Completing the square for Li₂H₃⁸⁺ as a piece of the simple cubic lattice

Nuclei 1–5, of charges 3, 3, 1, 1, 1, are fixed at (0,1,1), (1,0,1), (1,1,0), (1,1,1) and (1,1,2), in units of 0.6. An electron in ℝ³, at distances r₁, …, r₅ from them, has H = −½Δ − 3/r₁ − 3/r₂ − 1/r₃ − 1/r₄ − 1/r₅ in atomic units. We bound its ground energy E from below by an inequality that holds point by point.

Bounds are rounded outwards (lower ones down, upper ones up). Gaps, and the percentages of them closed, come from the printed numbers.

For any real vector field F, ‖∇ψ + Fψ‖² ≥ 0 shows that E is at least the infimum of W = V + ½div F − ½|F|², V being H's potential. With unit vectors uᵢ pointing away from the nuclei, div uᵢ = 2/rᵢ. So F = 3u₁ + 3u₂ + u₃ + u₄ + u₅ cancels V exactly, but reaches |F| = 9 far away and proves only E ≥ −40.5.

The point group C₂v makes the sites within {1,2} and {3,5} equivalent. The distances are
site | to 1 | to 2 | to 3 | to 4 | to 5
1 | 0 | 0.849 | 0.849 | 0.6 | 0.849
3 | 0.849 | 0.849 | 0 | 0.6 | 1.2
4 | 0.6 | 0.6 | 0.6 | 0 | 0.6

Keep those cusps but let F = Σ fᵢuᵢ weaken with tᵢ = rᵢ/(rᵢ + 0.6). Then V + ½div F = Σ [(fᵢ − Zᵢ)/rᵢ + ½uᵢ·∇fᵢ], Zᵢ being the charges. Tuning the coefficients, and then searching among round ones nearby, gives
f₁ = 3 − 5.1t₁ − 4.5t₁² + 4.4t₁t₂ + 1.8t₁(t₃+t₅) + 1.7t₁t₄,
f₃ = 1 − 0.2t₃ − 3.9t₃² − 2.5t₃(t₁+t₂) + 1.7t₃t₄ + 1.2t₃t₅,
f₄ = 1 − 3.3t₄ − 0.6t₄² + 6.3t₄(t₁+t₂) − 0.2t₄(t₃+t₅),
and the others by symmetry. Far away every t is 1, so Σ fᵢ = 2×3.1 + 2×(−5.2) + 9.3 = 5.1 and W = −13.005. At some nearer points, in floating point, with W from the two rounded columns before it:
point | all tᵢ | all fᵢ | V + ½div F | ½F² | W
centroid | 0.45 0.45 0.51 0.22 0.51 | 1.67 1.67 −0.76 1.45 −0.76 | −13.156 | 0.234 | −13.390
midway 1–4 | 0.33 0.53 0.53 0.33 0.53 | 2.40 1.13 −0.70 1.57 −0.70 | −12.386 | 0.954 | −13.340
midway 3–4 | 0.53 0.53 0.33 0.33 0.60 | 1.47 1.47 0.05 1.99 −1.53 | −10.238 | 3.203 | −13.441
midway 1–2 | 0.41 0.41 0.55 0.41 0.55 | 1.98 1.98 −0.68 1.60 −0.68 | −12.655 | 0.332 | −12.987
midway 1–3 | 0.41 0.55 0.41 0.41 0.61 | 2.18 1.24 −0.15 1.96 −1.33 | −10.343 | 3.128 | −13.471
At a nucleus W stays finite, but can depend on the direction of approach: −12.08 ± 1.43 at 1, −11.67 ± 0.51 at 3 and −12.67 ± 0.87 at 4. The lowest value that a search finds is −13.722, at the distances 0.85, 0.33, 1.1, 0.72, 0.72 from the nuclei. Points prove nothing between them, so interval arithmetic covers space, up to symmetry, with about 300000 boxes, and proves W ≥ −13.73 in all of them and beyond. Hence E ≥ −13.73.

W is concave in the coefficients, so tuning them is a convex problem. The proved floors below come from unrounded coefficients, tuned with a penalty on their size and a margin far away to spare boxes; the last column is the optimum without those, on sample points and uncertified. If ten million boxes give no proof, the penalty is raised, and the table counts only the last try. Gaps are measured from the top of −13.403 ≤ E ≤ −13.387, which 14 Sturmian shells give in 1.3 s.
terms in fᵢ | coefficients | E ≥ | gap/(−E) | boxes | time | optimum
tᵢ | 3 | −22.3 | 67% | 3000 | 0.5 s | −22.2
up to tᵢ² | 6 | −17.8 | 33% | 20000 | 0.2 s | −17.6
up to tᵢ⁴ | 12 | −15.5 | 16% | 500000 | 0.8 s | −15.2
up to tᵢ², tᵢtⱼ | 14 | −13.69 | 2.3% | 400000 | 2.0 s | −13.66
up to tᵢ³, tᵢtⱼ | 17 | −13.67 | 2.1% | 800000 | 3.4 s | −13.65
up to tᵢ⁴, tᵢtⱼ, tᵢ²tⱼ, tᵢtⱼ² | 36 | −13.53 | 1.1% | 3000000 | 11 s | −13.52

From the optimum −17.6, two more powers of tᵢ close 57% of the gap, and the products tᵢtⱼ instead close 94%. Leaving out one product and its symmetric partners lowers the optimum −13.66 to −14.45 for t₁t₂ (0.849 apart), −13.93 for t₁t₄ (0.6 apart) and −13.76 for t₁t₃ (0.849 apart), but widens the fourth row's optimal gap by under a fifth for t₃t₄ (0.6 apart) or t₃t₅ (1.2 apart).